Stretching zero-point energy of triplet CCO

Consider the 2 bonds of triplet CCO, leaving out all other motion: 1 is C–C (1.355 Å, a = 2.3 Å⁻¹); 2 is C–O (1.161 Å, a = 2.39 Å⁻¹). With Δrᵢ a bond's extension and aᵢ its Morse parameter, let xᵢ = aᵢΔrᵢ ∈ ℝ, pᵢ = −i∂/∂xᵢ and yᵢ = 1 − exp(−xᵢ). Wilson's kinetic matrix and B3LYP/def2-TZVPP force constants, rounded and without couplings under 0.4%, give symmetric matrices g and f. In cm⁻¹, H = p·gp + y·fy, with

p·gp = 14.86p₁² + 14.04p₂² − 15.44p₁p₂,
y·fy = 31630y₁² + 68780y₂² + 11480y₁y₂.

Bound its lowest eigenvalue E. All claims are about this model, not about experiment.

Bounds, including any figure marked "at least" or "at most", are rounded outwards (lower ones down, upper ones up); within lower bounds, ε and d·η/2 are rounded up, and the bonds' energies down, while the full N is shrunk slightly. The percentages below come from the printed numbers.

Uncoupled, each bond would be a Morse oscillator with energy √(gᵢᵢfᵢᵢ) − gᵢᵢ/4, in all 681.866 + 979.176 = 1661.042. Since |2gᵢⱼpᵢpⱼ| ≤ ε(gᵢᵢpᵢ² + gⱼⱼpⱼ²) for ε = |gᵢⱼ|/√(gᵢᵢgⱼⱼ), and likewise for f, paying for the cross terms leaves the shares (0.465, 0.465) of the gᵢᵢ and (0.876, 0.876) of the fᵢᵢ. So E ≥ 435.83 + 625.54 = 1061.37, and with one quantum in bond 1 the next level is at least 1922.67.

Completing a square with any vector field F(x) gives p·gp ≥ div F − F·g⁻¹F. Take F = N(y − η) for a matrix N with diagonal d, so that div F = Σdᵢ(1 − yᵢ), and put η = f⁻¹d/2. What remains is a quadratic form, and

E ≥ tr N − d·η/2 whenever f − Nᵀg⁻¹N ⪰ 0.

For N = diag(470.5, 740.7) that matrix has the pivots 10800, 9.29, and E ≥ 1211.2 − 3.34. The choice N = √(gf) makes the matrix vanish. Its trace is half the sum of the harmonic frequencies 1108.2, 2039.6, which before their rounding is at least 1573.92. It has d = (629.50, 944.42) and η = (0.00884, 0.00613), whose unrounded values give d·η/2 ≤ 5.68. A rounded version that passes the test exactly is N = [629.5, −283.17; −103.94, 944.41], which gives 1568.23.

From above, take the product of exp(−bᵢ(1 − mᵢ)xᵢ + bᵢyᵢ), with b = (46.14, 69.99) and means ⟨y⟩ = m = (0.00969, 0.00634). Its energy is 827.71 (kinetic) + 827.68 (variances) + 6.44 (m·fm). Ritz's method multiplies it by polynomials in y. Each distance below is to the best opposite bound, 1568.47 or 1568.60, relative to the anharmonic correction 5.68.

method | bound | distance | time
N diagonal | ≥ 1207.86 | 6350% | 40 ms
N full (4 entries) | ≥ 1568.24 | 6.3% | 3 ms
degree 0 (1 function) | ≤ 1661.9 | 1640% | 20 ms
degree 2 (6 functions) | ≤ 1574.8 | 111% | 20 ms
degree 4 (15 functions) | ≤ 1569.11 | 11% | 20 ms
degree 6 (28 functions) | ≤ 1568.64 | 3.0% | 20 ms
degree 8 (45 functions) | ≤ 1568.60 | 2.3% | 20 ms

Temple's inequality, with the variance 41.34 at degree 8 and the next level's bound 1922.67, gives E ≥ 1568.47. That beats the full N. So 1568.47 ≤ E ≤ 1568.60 for triplet CCO, and the uncoupled value is too high by at least 92.

Relative to the diagonal, bonds 1 and 2 are coupled by −0.534 in g and 0.123 in f, and their y's have correlation −0.338 in the Ritz state. Ignoring it costs at most 370 from below (N diagonal) and at most 94 from above (a product).

Gaps and ratios use the printed bounds unless stated. Intermediate decimals and uncertified values are each rounded from full precision. The final lower bound is from Temple's inequality. The rounded N that is printed proves less.